TM gap above band 2 of a rectangular photonic crystal of round rods, with plane group p2mg

Light in the plane of an infinite crystal obeys −∇²E = (2πν)² εE, for the field perpendicular to the plane, where ν is 1 over the vacuum wavelength. The cell is spanned by perpendicular vectors of lengths 1 and 1.5. With centres in fractional coordinates, ε = 9 in discs of radius 0.17 centred at (1/4, 1/4) and (3/4, 3/4); ε = 9 in discs of radius 0.08 centred at (0, 1/2) and (1/2, 1/2); and ε = 2 elsewhere. Bound max ν₂(k) and min ν₃(k) over the Brillouin zone.

Bounds, including that on |k|, are rounded outwards (lower ones down, upper ones up). So are the percentages that bound gap/midgap, which come from the printed bounds on ν.

Wave vectors are listed in the reciprocal basis, so exp(2πi G·r) is periodic for integers G = (h, j), and |G|² = h² + (4/9)j². The discs fill f = 2×π×0.17²/1.5 ≈ 0.1211 and 2×π×0.08²/1.5 ≈ 0.02681 of the cell. So ε has mean 3.035 and Fourier coefficients 7 × Σ f F S, where F = 2J₁(x)/x at x = 2π|G| × radius, and S is the mean of exp(−2πi G·r) over the centres. These are the first few, with each entry calculated from unrounded values:

G | G² | x | F | S | coefficient
(0, 1) | 4/9 | 0.71, 0.34 | 0.938, 0.986 | 0, −1 | −0.185
(1, 0) | 1 | 1.07, 0.50 | 0.864, 0.969 | 0, 0 | 0
(1, 1) | 13/9 | 1.28, 0.60 | 0.808, 0.955 | −1, 0 | −0.684
(0, 2) | 16/9 | 1.42, 0.67 | 0.767, 0.945 | −1, 1 | −0.473
(1, 2) | 25/9 | 1.78, 0.84 | 0.653, 0.915 | 0, 0 | 0
(2, 0) | 4 | 2.14, 1.01 | 0.528, 0.879 | −1, 1 | −0.283
(0, 3) | 4 | 2.14, 1.01 | 0.528, 0.879 | 0, −1 | −0.165

Write [g] for a function's matrix in the kept plane waves. Ritz's method, with [ε], gives upper bounds. By Cauchy–Schwarz, multiplication by a positive g is at least the operator that is [1/g]⁻¹ on those waves and 0 on the rest. Apply that to g = c − ε, with a constant c > 9. The omitted waves then decouple and see ε = c. So replacing [ε] by c − [1/g]⁻¹ gives lower bounds, so long as each omitted wave has |k + G|² ≥ cν².

For example, at k = (0, 1/2) keep the two waves with |k + G|² = 1/9, the next having 1. The better standing wave puts 0.1479 + 0.0264 of its square in the discs, so its Ritz value is ν² ≈ (1/9)/(0.1743×9 + 0.8257×2), and ν₁ ≤ 0.186. For ν = 0.177, c ≈ 31.92, and the replacement's larger eigenvalue is c − 1/(0.1743×0.043630 + 0.8257×0.033422) ≈ 3.512, at most |k|²/ν² ≈ 3.547. So ν₁ ≥ 0.177 there.

Symmetry and time reversal leave 1/4 of the zone, a quadrilateral with corners Γ = (0, 0), Y = (0, 1/2), X = (1/2, 0) and S = (1/2, 1/2). There |k| ≤ 0.601, so c = (least omitted |G| − 0.601)²/0.52², rounded down, serves up to ν = 0.52. Where a coarse search puts the edges:

waves | next G² | c | ν₂ at (1/4, 0) | ν₃ at S | time
15 | 4 | 7.23 | ≤ 0.341, no lower bound | ≤ 0.390, no lower bound | 5 ms
47 | 97/9 | 26.6 | [0.3310, 0.3356] | [0.3818, 0.3881] | 13 ms
133 | 256/9 | 82.8 | [0.33456, 0.33531] | [0.38634, 0.38709] | 47 ms
349 | 676/9 | 240 | [0.33509, 0.33525] | [0.38685, 0.38701] | 0.4 s

With 349 waves, the symmetry points and corners have:

k | vacuum ν² | ν₂ | ν₃
Γ | 0, 4/9 (×2) | [0.329, 0.330] | [0.409, 0.410]
Y | 1/9 (×2), 1 (×2) | [0.194, 0.195] | [0.483, 0.484]
X | 1/4 (×2), 25/36 (×4) | [0.273, 0.274] | [0.452, 0.453]
S | 13/36 (×4) | [0.298, 0.299] | [0.386, 0.388]

The quadratic form is convex in k. So on a triangle, the top Ritz value in the centre's two lowest states is greatest at a corner, and bounds ν₂ from above. Five triangles give ν₂ ≤ 0.3569:

corners | its ν there
Γ, Y, (1/4, 1/4) | 0.3569, 0.2028, 0.3044
Γ, (1/4, 0), (1/4, 1/4) | 0.3399, 0.3472, 0.3129
(1/4, 0), X, (1/4, 1/4) | 0.3440, 0.3192, 0.3370
(1/4, 1/4), Y, S | 0.3053, 0.2007, 0.3375
(1/4, 1/4), X, S | 0.3453, 0.3108, 0.3254

For ν₃, take the lower-bound form, replace it by its tangent in k at the centre, and add a large penalty, of rank two, on its own two lowest states there. The least eigenvalue is then at most ν₃², and concave in k, so it's least at a corner. Five triangles give ν₃ ≥ 0.3476:

corners | its ν there
Γ, Y, (1/4, 1/4) | 0.3743, 0.4724, 0.4218
Γ, X, (1/4, 1/4) | 0.3764, 0.3587, 0.4184
(1/4, 1/4), Y, (1/4, 1/2) | 0.4225, 0.4756, 0.4503
(1/4, 1/4), (1/4, 1/2), S | 0.4262, 0.4470, 0.3476
(1/4, 1/4), X, S | 0.3940, 0.4223, 0.3486

Now bisect the worst cell repeatedly, each half keeping its parent's bound if that is better.

triangles | max ν₂ ≤ | min ν₃ ≥ | gap/midgap ≥ | time
2 + 2 | 0.3849 | 0.2888 | not proved | 0.2 s
5 + 5 | 0.3569 | 0.3476 | not proved | 0.5 s
20 + 20 | 0.3397 | 0.3836 | 12.1% | 2.6 s
80 + 80 | 0.3354 | 0.3863 | 14.1% | 10 s

So 0.3354 < ν < 0.3863 has no TM mode. Conversely ν₂ ≥ 0.3351 at (15/64, 0) and ν₃ ≤ 0.3865 at (31/64, 1/2), which encloses both edges and limits the ratio to 14.3%. Before rounding, the cutoff's uncertainty in those two levels makes up 96% of the enclosures' combined width. Those two Ritz states hold 78% and 26% of their electric energy where ε = 9.

TE modes fill this gap: band 2 runs from below 0.219 at Y to above 0.408 at Γ.

With 147 waves and other sizes:

radius | max ν₂ | min ν₃
0.155, 0.065 | [0.348, 0.350] | [0.397, 0.399]
0.165, 0.075 | [0.338, 0.340] | [0.389, 0.391]
0.175, 0.085 | [0.330, 0.332] | [0.381, 0.383]
0.185, 0.095 | [0.321, 0.323] | [0.372, 0.374]

Raising ε anywhere lowers every frequency, so 0.35 < ν < 0.372 stays free of TM modes even if each radius errs independently by up to 0.015.